An off-centre donor in a parabolic wire and a parallel magnetic field

The confinement has ω_x = 2 and ω_y = 2, and B = 0.5 lies along z. In effective atomic units and without spin, H = ½(p + A)² + 2(x − 1)² + 2y² − 1/r, with A = (−0.25y, 0.25x, 0). Enclose E, the lowest level with even parity under z → −z, in the 3D continuum.

Bounds, including intermediate ones, are rounded outwards (lower ones down, upper ones up). Gaps and percentages come from the printed numbers.

Expanded, H = H₀ − 1/r with H₀ = ½p² + (65/32)ρ² − 4x + 0.25L_z + 2, where ρ² = x² + y². Its normal modes have Ω⁴ − 8.25Ω² + 16 = 0, or Ω = 1.766 and 2.266, and motion along z is free. So its spectrum in the sector starts at E₀ ≈ 2.016.

By the diamagnetic inequality, 0.28(p + A)² − 1/r ≥ −0.5/0.56. The rest of H is at least 1.3312, so E ≥ 0.4383. Giving 0.27p² to the attraction puts its level n = 1 at −0.5/0.54. Then H₀ − 0.27p² has Ω⁴ − 3.8625Ω² + 3.263 = 0, or Ω = 1.117 and 1.617; and a classical minimum of −54/1445, so it's at least 1.3296. Together, E ≥ 0.4036. From above, the trial function e^(−λr) with nℓ, m = 1s, 0 has ⟨H⟩ = 0.5λ² − λ + 2 + 4.0625/λ², and λ = 2 gives E ≤ 3.0157.

To prove E ≥ ε, show that H − ε has no negative eigenvalue. For a share t of the kinetic energy, write H − ε = [t(p² + λ²)/2 − 1/r] + W. The bracket is diagonal in the Sturmians, which are Coulomb functions with the common exponent λ and ⟨1/r⟩ = 1. Its entries are tλn − 1, with n = radial nodes + ℓ + 1, so only the first few are negative. If W ≥ 0, then W ≥ WP(PWP)⁻¹PW for any projector P (Aronszajn), and with P on a few Sturmians that leaves a finite matrix. For one function φ, with w = ⟨s, Wφ⟩ on each Sturmian s, the determinant changes sign, so that one negative eigenvalue is lifted, if ⟨φ, Wφ⟩ + Σw²/(tλn − 1) < 0. Sturmians left out of a table have w = 0.

Take t = 0.26, λ = 2.5 and ε = 0.91. Then H₀ − 0.13p² has Ω⁴ − 6.1375Ω² + 8.66566 = 0, or Ω = 1.4839 and 1.9839; and a classical minimum of −0.011040, so it's at least 1.7228. That is at least ε + tλ²/2 = 1.7225, so W ≥ 0. For the single Sturmian φ with nℓ, m = 1s, 0, which L_z annihilates,
  Wφ = [1.85/r − 2.035 + (65/32)ρ² − 4x]φ.
The table has each operator's element between s and φ at λ = 1. By scaling, w is their sum with the weights −2.035/2.5 = −0.814, 2.03125/2.5³ = 0.13 and −4/2.5² = −0.64, plus 1.85 for s = φ.
s (nℓ, m) | overlap | ρ² | x | w | tλn − 1 | w²/(tλn − 1)
1s, 0 | 1 | 2 | 0 | 1.296 | −0.35 | −4.799
2s, 0 | −√2/2 | −3√2 | 0 | 0.02404 | 0.3 | 0.0019
2p, 1 | 0 | 0 | −1 | 0.6400 | 0.3 | 1.365
2p, −1 | 0 | 0 | 1 | −0.6400 | 0.3 | 1.365
3s, 0 | 0 | 2√3 | 0 | 0.4503 | 0.95 | 0.2134
3p, 1 | 0 | 0 | 1/2 | −0.3200 | 0.95 | 0.1078
3p, −1 | 0 | 0 | −1/2 | 0.3200 | 0.95 | 0.1078
3d, 0 | 0 | −√6 | 0 | −0.3184 | 0.95 | 0.1067
4s, 0 | 0 | −1 | 0 | −0.1300 | 1.6 | 0.011
4d, 0 | 0 | 1 | 0 | 0.1300 | 1.6 | 0.011
The last column and ⟨φ, Wφ⟩ = 1.296 add up to −0.21 < 0. That lifts the bracket's only negative entry, so E ≥ 0.91.

Now P takes all Sturmians with n ≤ N. The upper bound is Rayleigh–Ritz's in the same shells, with its own λ, and both are checked in interval arithmetic.
N | functions | λ | t | lower | upper | gap/binding | seconds, given λ
1 | 1 | 2.7 | 0.23 | 0.92 | 3.1 | 2.9 | 0.01
2 | 4 | 2.5 | 0.213 | 1.10 | 1.80 | 0.93 | 0.02
3 | 10 | 3 | 0.151 | 1.16 | 1.50 | 0.45 | 0.02
5 | 35 | 3 | 0.14 | 1.224 | 1.309 | 0.11 | 0.02
7 | 84 | 3 | 0.137 | 1.249 | 1.2739 | 0.033 | 0.08
10 | 220 | 4 | 0.083 | 1.2617 | 1.2660 | 0.0057 | 0.2
14 | 560 | 4 | 0.082 | 1.26417 | 1.26457 | 5.3e-4 | 1
With E₀ ≈ 2.015564, the binding energy obeys 0.75099 ≤ E₀ − E ≤ 0.75140, and relative gaps use its lower end. The earlier lower bounds fall short of the best upper one by 110% (diamagnetic inequality), 115% (shared kinetic energy) and 47% (one-function projection). For a host like InAs (mass 0.023, permittivity 15) the energy unit is 2.78 meV, so this level lies about 2.09 meV below E₀ at 0.276 T.

Keeping only the lowest angular momenta, at N = 10 and the same λ, with t searched afresh:
max ℓ | its weight in ψ at N = 14 (uncertified) | lower | upper
0 | 0.5262 | 0.74 | 2.9
1 | 0.3347 | 1.10 | 1.68
2 | 0.0825 | 1.187 | 1.42
3 | 0.0382 | 1.220 | 1.325
4 | 0.0103 | 1.241 | 1.291

The best Ritz function's moments (uncertified), with the first trial's in brackets, are ⟨1/r⟩ ≈ 0.996 (2.00), ⟨x²⟩ ≈ 0.956 (0.250), ⟨y²⟩ ≈ 0.226 (0.250), ⟨z²⟩ ≈ 0.909 (0.250), ⟨x⟩ ≈ 0.833 (0) and ⟨L_z⟩ ≈ −0.175 (0).

Varying a factor on the confining frequencies:
factor | E₀ | binding at least | at most
0.3 | 0.65 | 0.77870 | 0.77872
0.7 | 1.422 | 0.77675 | 0.77693
1 | 2.016 | 0.75099 | 0.75140
1.4 | 2.811 | 0.7226 | 0.7291